The curvature of the energy in N for the spin-3/2 XXZ model on a star with three arms

The bonds ⟨ij⟩ are 1–2, 1–3, 1–4. H = Σ J [SᵢˣSⱼˣ + SᵢʸSⱼʸ + Δ SᵢᶻSⱼᶻ], in the sector whose total Sᶻ is N below its maximum. With E(N) the lowest eigenvalue, is G = E(N + 1) + E(N − 1) − 2E(N) positive?
  (a) N = 3; J = 4; Δ = 1
  (b) N = 3; J = 4; Δ = 2

Bounds are rounded outwards (lower ones down, upper ones up). Percentages come from the rounded numbers as printed.

(a) Take N = 2. Turn site 1 by π about z, which reverses the sign of the transverse terms (Marshall). Label each site by its number m of steps down from Sᶻ = 3/2, and write each coefficient as ψ times the root of the product of the binomial coefficients C(3, m). No off-diagonal element is positive, so by Perron–Frobenius some ground state is nonnegative and has every symmetry. Up to the site permutations (2 3 4) and (2 3), the amplitudes (with their weights) are ψ₁ on 2000 (3), ψ₂ on 1100 (27), ψ₃ on 0200 (9), ψ₄ on 0110 (27). The weight w counts the configurations that share an amplitude, times that product. H is symmetric for the squared norm Σ wψ², and ⟨H⟩ = Σ wψ(Hψ)/Σ wψ². On the amplitudes, H acts as
  (Hψ)₁ = −9ψ₁ − 36ψ₂
  (Hψ)₂ = −4ψ₁ + 7ψ₂ − 4ψ₃ − 12ψ₄
  (Hψ)₃ = −12ψ₂ + 15ψ₃
  (Hψ)₄ = −12ψ₂ + 15ψ₄
For any positive ψ, the lowest level is a weighted average of the entry-by-entry ratios Hψ/ψ, as the overlap of ψ with that nonnegative ground state shows. So the least ratio is a lower bound (Barta), while ⟨H⟩ is an upper bound. ψ = (36, 8, 3, 3) gives Hψ = (−612, −136, −51, −51), and the ratios are all equal, so E(2) = −17.

Take N = 3. The amplitudes (with their weights) are ψ₁ on 3000 (1), ψ₂ on 2100 (27), ψ₃ on 1200 (27), ψ₄ on 1110 (81), ψ₅ on 0300 (3), ψ₆ on 0210 (54), ψ₇ on 0111 (27). Now
  (Hψ)₁ = −27ψ₁ − 54ψ₂
  (Hψ)₂ = −2ψ₁ − 7ψ₂ − 8ψ₃ − 24ψ₄
  (Hψ)₃ = −8ψ₂ + 5ψ₃ − 2ψ₅ − 12ψ₆
  (Hψ)₄ = −8ψ₂ + 5ψ₄ − 8ψ₆ − 6ψ₇
  (Hψ)₅ = −18ψ₃ + 9ψ₅
  (Hψ)₆ = −6ψ₃ − 12ψ₄ + 9ψ₆
  (Hψ)₇ = −18ψ₄ + 9ψ₇
ψ = (24, 3, 1, 1, 1, 1, 1) gives Hψ = (−810, −101, −33, −33, −9, −9, −9), with ratios of about −33.75, −33.67, −33, −33, −9, −9, −9. The least gives E(3) ≥ −135/4 = −33.75, and ⟨H⟩ = (−19440 − 8181 − 891 − 2673 − 27 − 486 − 243)/(576 + 243 + 27 + 81 + 3 + 54 + 27) ≤ −31.5934.

Take N = 4. The amplitudes (with their weights) are ψ₁ on 3100 (9), ψ₂ on 2200 (27), ψ₃ on 2110 (81), ψ₄ on 1300 (9), ψ₅ on 1210 (162), ψ₆ on 1111 (81), ψ₇ on 0310 (18), ψ₈ on 0220 (27), ψ₉ on 0211 (81). Now
  (Hψ)₁ = −21ψ₁ − 12ψ₂ − 36ψ₃
  (Hψ)₂ = −4ψ₁ − 5ψ₂ − 4ψ₄ − 24ψ₅
  (Hψ)₃ = −4ψ₁ − 5ψ₃ − 16ψ₅ − 12ψ₆
  (Hψ)₄ = −12ψ₂ + 3ψ₄ − 12ψ₇
  (Hψ)₅ = −4ψ₂ − 8ψ₃ + 3ψ₅ − 2ψ₇ − 4ψ₈ − 6ψ₉
  (Hψ)₆ = −12ψ₃ + 3ψ₆ − 12ψ₉
  (Hψ)₇ = −6ψ₄ − 18ψ₅ + 3ψ₇
  (Hψ)₈ = −24ψ₅ + 3ψ₈
  (Hψ)₉ = −12ψ₅ − 12ψ₆ + 3ψ₉
ψ = (28, 7, 7, 3, 3, 3, 2, 2, 2) gives Hψ = (−924, −231, −231, −99, −99, −99, −66, −66, −66), and the ratios are all equal, so E(4) = −33.

Hence G ≥ −33 − 17 − 2·(−31.5934) = 13.1868 and G ≤ −33 − 17 − 2·(−33.75) = 17.5, a range of 27% of the uncertified numerical value 16.000. So G > 0, and at any chemical potential μ strictly between −14.5934 and −1.4066, E − μN is lower at N = 3 than at 2 or 4.

(b) Take N = 2. Up to the site permutations (2 3 4) and (2 3), the amplitudes (with their weights) are ψ₁ on 2000 (3), ψ₂ on 1100 (27), ψ₃ on 0200 (9), ψ₄ on 0110 (27). Now
  (Hψ)₁ = −18ψ₁ − 36ψ₂
  (Hψ)₂ = −4ψ₁ + 14ψ₂ − 4ψ₃ − 12ψ₄
  (Hψ)₃ = −12ψ₂ + 30ψ₃
  (Hψ)₄ = −12ψ₂ + 30ψ₄
ψ = (32, 4, 1, 1) gives Hψ = (−720, −88, −18, −18), with ratios −22.5, −22, −18, −18. The least gives E(2) ≥ −45/2 = −22.5, and ⟨H⟩ = (−69120 − 9504 − 162 − 486)/(3072 + 432 + 9 + 27) = −6606/295 ≤ −22.3932.

Take N = 3. The amplitudes (with their weights) are ψ₁ on 3000 (1), ψ₂ on 2100 (27), ψ₃ on 1200 (27), ψ₄ on 1110 (81), ψ₅ on 0300 (3), ψ₆ on 0210 (54), ψ₇ on 0111 (27). Now
  (Hψ)₁ = −54ψ₁ − 54ψ₂
  (Hψ)₂ = −2ψ₁ − 14ψ₂ − 8ψ₃ − 24ψ₄
  (Hψ)₃ = −8ψ₂ + 10ψ₃ − 2ψ₅ − 12ψ₆
  (Hψ)₄ = −8ψ₂ + 10ψ₄ − 8ψ₆ − 6ψ₇
  (Hψ)₅ = −18ψ₃ + 18ψ₅
  (Hψ)₆ = −6ψ₃ − 12ψ₄ + 18ψ₆
  (Hψ)₇ = −18ψ₄ + 18ψ₇
ψ = (27, 2, 1, 1, 1, 1, 1) gives Hψ = (−1566, −114, −20, −20, 0, 0, 0), with ratios −58, −57, −20, −20, 0, 0, 0. The least gives E(3) ≥ −58, and ⟨H⟩ = (−42282 − 6156 − 540 − 1620)/(729 + 108 + 27 + 81 + 3 + 54 + 27) ≤ −49.1720.

Take N = 4. The amplitudes (with their weights) are ψ₁ on 3100 (9), ψ₂ on 2200 (27), ψ₃ on 2110 (81), ψ₄ on 1300 (9), ψ₅ on 1210 (162), ψ₆ on 1111 (81), ψ₇ on 0310 (18), ψ₈ on 0220 (27), ψ₉ on 0211 (81). Now
  (Hψ)₁ = −42ψ₁ − 12ψ₂ − 36ψ₃
  (Hψ)₂ = −4ψ₁ − 10ψ₂ − 4ψ₄ − 24ψ₅
  (Hψ)₃ = −4ψ₁ − 10ψ₃ − 16ψ₅ − 12ψ₆
  (Hψ)₄ = −12ψ₂ + 6ψ₄ − 12ψ₇
  (Hψ)₅ = −4ψ₂ − 8ψ₃ + 6ψ₅ − 2ψ₇ − 4ψ₈ − 6ψ₉
  (Hψ)₆ = −12ψ₃ + 6ψ₆ − 12ψ₉
  (Hψ)₇ = −6ψ₄ − 18ψ₅ + 6ψ₇
  (Hψ)₈ = −24ψ₅ + 6ψ₈
  (Hψ)₉ = −12ψ₅ − 12ψ₆ + 6ψ₉
ψ = (22, 3, 3, 1, 1, 1, 1, 1, 1) gives Hψ = (−1068, −146, −146, −42, −42, −42, −18, −18, −18), with ratios of about −48.55, −48.67, −48.67, −42, −42, −42, −18, −18, −18. The least gives E(4) ≥ −146/3 ≥ −48.6667, and ⟨H⟩ = (−211464 − 11826 − 35478 − 378 − 6804 − 3402 − 324 − 486 − 1458)/(4356 + 243 + 729 + 9 + 162 + 81 + 18 + 27 + 81) ≤ −47.6025.

Hence G ≥ −48.6667 − 22.5 − 2·(−49.172) = 27.1773 and G ≤ −47.6025 − 22.3932 − 2·(−58) = 46.0043, a range of 44% of the numerical value 43.033. So G > 0, and at any chemical potential μ strictly between −26.672 and 0.5053, E − μN is lower at N = 3 than at 2 or 4.